Order of two Bloch levels at X in a face-centred cubic lattice with space group Fm3̄c

A particle in the infinite continuum has H = −∇² + V, with

V = 8 C₁
C₁ = cos 5x cos 3y cos z − cos 5x cos y cos 3z + cyclic

Lengths are in units of a/2π and energies of (2πħ/a)²/2m, for a cube of side a. Reciprocal vectors G = (h, j, l) have integer entries that are all even or all odd, and |G|² = h² + j² + l².

At Bloch vector k = (1, 0, 0), sector A is even under (x, y, z) → (−x, y, z), (x, y, −z) and (x, z, y + π). Sector B is even under (x, −y, z) and (x, z, y + π), and odd under (−x, y, z). Bound their lowest levels, E_A and E_B, and Δ = E_B − E_A. “+ cyclic” adds the two images, under x → y → z → x, of all the terms before it in its sum.

Bounds are rounded outwards (lower ones down, upper ones up), and each term in a sum's upper bound is rounded up. Percentages and bounds on Δ come from the printed numbers.

Term by term V ≥ −(8×6) = −48, and subdividing the cell proves V ≥ v = −23.8.

Sector A has symmetrized waves of kinetic energy 1, 5, 9, …, of which seven are needed.

function | kinetic energy t | mean square
f₁ = cos x | 1 | 1/2
f₂ = cos 4x cos 3y cos z − cos 4x cos y cos 3z | 26 | 1/4
f₃ = cos 2x cos 5y cos z − cos 2x cos y cos 5z | 30 | 1/4
f₄ = cos 5y cos 3z − cos 3y cos 5z | 34 | 1/2
f₅ = cos 2x cos 5y cos 3z − cos 2x cos 3y cos 5z | 38 | 1/4
f₆ = cos 4x cos 5y cos z − cos 4x cos y cos 5z | 42 | 1/4
f₇ = cos 6x cos 3y cos z − cos 6x cos y cos 3z | 46 | 1/4

C₁f₁ = (1/2) f₂ − (1/2) f₃ + (1/2) f₄ + (1/2) f₅ − (1/2) f₆ + (1/2) f₇
Vf₁ = 4 f₂ − 4 f₃ + 4 f₄ + 4 f₅ − 4 f₆ + 4 f₇

So f₁ has energy θ = 1, and squared couplings (after normalization) w₂ = 4²/2 = 8, w₃ = 4²/2 = 8, w₄ = 4² = 16, w₅ = 4²/2 = 8, w₆ = 4²/2 = 8 and w₇ = 4²/2 = 8. Orthogonal to f₁, H ≥ t + v ≥ 5 − 23.8 = −18.8. By the Schur complement, any E below −18.8 with Σ w/(t + v − E) ≤ θ − E is a lower bound. At E = −18.81 the sum is 8/21.01 + 8/25.01 + 16/29.01 + 8/33.01 + 8/37.01 + 8/41.01 ≤ 0.381 + 0.320 + 0.552 + 0.243 + 0.217 + 0.196 = 1.909, and θ − E = 19.81, so E_A ≥ −18.81. Temple's inequality gives nothing from f₁, since −18.8, the bound on the sector's second level, doesn't exceed θ. V averages 0 in f₄, so f₁ + u f₄ has energy (1 + 8 u + 34 u²)/(1 + u²), and u = −0.12 gives E_A ≤ 0.53.

Sector B starts at t = 1, 5, 9, …, of which six are needed.

function | t | mean square
g₁ = sin x | 1 | 1/2
g₂ = sin 4x cos 3y cos z − sin 4x cos y cos 3z | 26 | 1/4
g₃ = sin 2x cos 5y cos z − sin 2x cos y cos 5z | 30 | 1/4
g₄ = sin 2x cos 5y cos 3z − sin 2x cos 3y cos 5z | 38 | 1/4
g₅ = sin 4x cos 5y cos z − sin 4x cos y cos 5z | 42 | 1/4
g₆ = sin 6x cos 3y cos z − sin 6x cos y cos 3z | 46 | 1/4

C₁g₁ = −(1/2) g₂ + (1/2) g₃ + (1/2) g₄ − (1/2) g₅ + (1/2) g₆
Vg₁ = −4 g₂ + 4 g₃ + 4 g₄ − 4 g₅ + 4 g₆

Here θ = 1, and w₂ = 4²/2 = 8, w₃ = 4²/2 = 8, w₄ = 4²/2 = 8, w₅ = 4²/2 = 8 and w₆ = 4²/2 = 8. E must stay below 5 − 23.8 = −18.8. At E = −18.81 the sum is 8/21.01 + 8/25.01 + 8/33.01 + 8/37.01 + 8/41.01 ≤ 0.381 + 0.320 + 0.243 + 0.217 + 0.196 = 1.357, and θ − E = 19.81, so E_B ≥ −18.81. Temple fails, as −18.8 ≤ θ. V averages 0 in g₂, so g₁ + u g₂ has energy (1 − 4 u + 13 u²)/(1 + 0.5 u²), and u = 0.16 gives E_B ≤ 0.69.

So far −19.34 ≤ Δ ≤ 19.5, which leaves the order open. Now let P project on a sector's n functions of least kinetic energy, listed above or not. Ritz's upper bound ignores the rest. Schur's lower bound keeps the couplings to them, but lowers V to −23.8 among them. Aronszajn's lowers W = V + 23.8 ≥ 0 to WP(PWP)⁻¹PW, and also bounds the second level, which Temple's inequality needs.

sector | n | Ritz (upper) | Schur | Aronszajn | Temple | (upper − best lower)/splitting | time
A | 1 | 1.00 | −18.81 | −18.81 | no bound | 6092% | 4 ms
A | 4 | 1.00 | −13.99 | −13.81 | no bound | 4554% | 5 ms
A | 9 | 1.00 | −4.06 | −3.19 | no bound | 1289% | 6 ms
A | 20 | −0.12 | −1.66 | −1.48 | −10.12 | 418% | 8 ms
A | 46 | −0.804 | −0.874 | −0.869 | −1.879 | 20% | 15 ms
A | 102 | −0.8495 | −0.8582 | −0.8579 | −1.0619 | 2.6% | 39 ms
A | 228 | −0.856617 | −0.856671 | −0.856670 | −0.859174 | 0.016% | 0.2 s
A | 312 | −0.8566606 | −0.8566662 | −0.8566662 | −0.8569850 | 0.0017% | 0.3 s
B | 1 | 1.00 | −18.81 | −18.81 | no bound | 6092% | 4 ms
B | 4 | 1.00 | −10.81 | −10.81 | no bound | 3632% | 5 ms
B | 9 | 1.00 | −4.12 | −3.00 | no bound | 1230% | 6 ms
B | 22 | 0.03 | −1.13 | −0.99 | −8.05 | 314% | 9 ms
B | 49 | −0.492 | −0.544 | −0.541 | −1.439 | 15% | 17 ms
B | 109 | −0.5293 | −0.5319 | −0.5319 | −0.6084 | 0.80% | 45 ms
B | 242 | −0.531474 | −0.531500 | −0.531500 | −0.532942 | 0.0080% | 0.2 s

Hence 0.3251606 ≤ Δ ≤ 0.3251922, and A is lower. The table's percentages take the splitting as 0.3251764.

First-order perturbation theory gives Δ = 0, missing the splitting. Second order gives 1 − 8/25 − 8/29 − 16/33 − 8/37 − 8/41 − 8/45 ≈ −0.670 for A, which is provably too high, by about 57% of |Δ|. For B it gives 1 − 8/25 − 8/29 − 8/37 − 8/41 − 8/45 ≈ −0.185, which is provably too high, by about 107% of |Δ|.

Against E_A ≈ −0.86, at n = 9 the Ritz value, 1.01, is 1.87 too high and the Schur bound, −4.06, is 3.20 too low. The omitted part of the state has mean kinetic energy 34 and mean potential −5 (uncertified), where the bound assumes −23.8. Giving every omitted function the least of their kinetic energies, 21, makes the Schur bound −9.53, which multiplies its error by 2.7. Using the floor −48 instead makes the Schur bound −27.17, which multiplies its error by 8.2.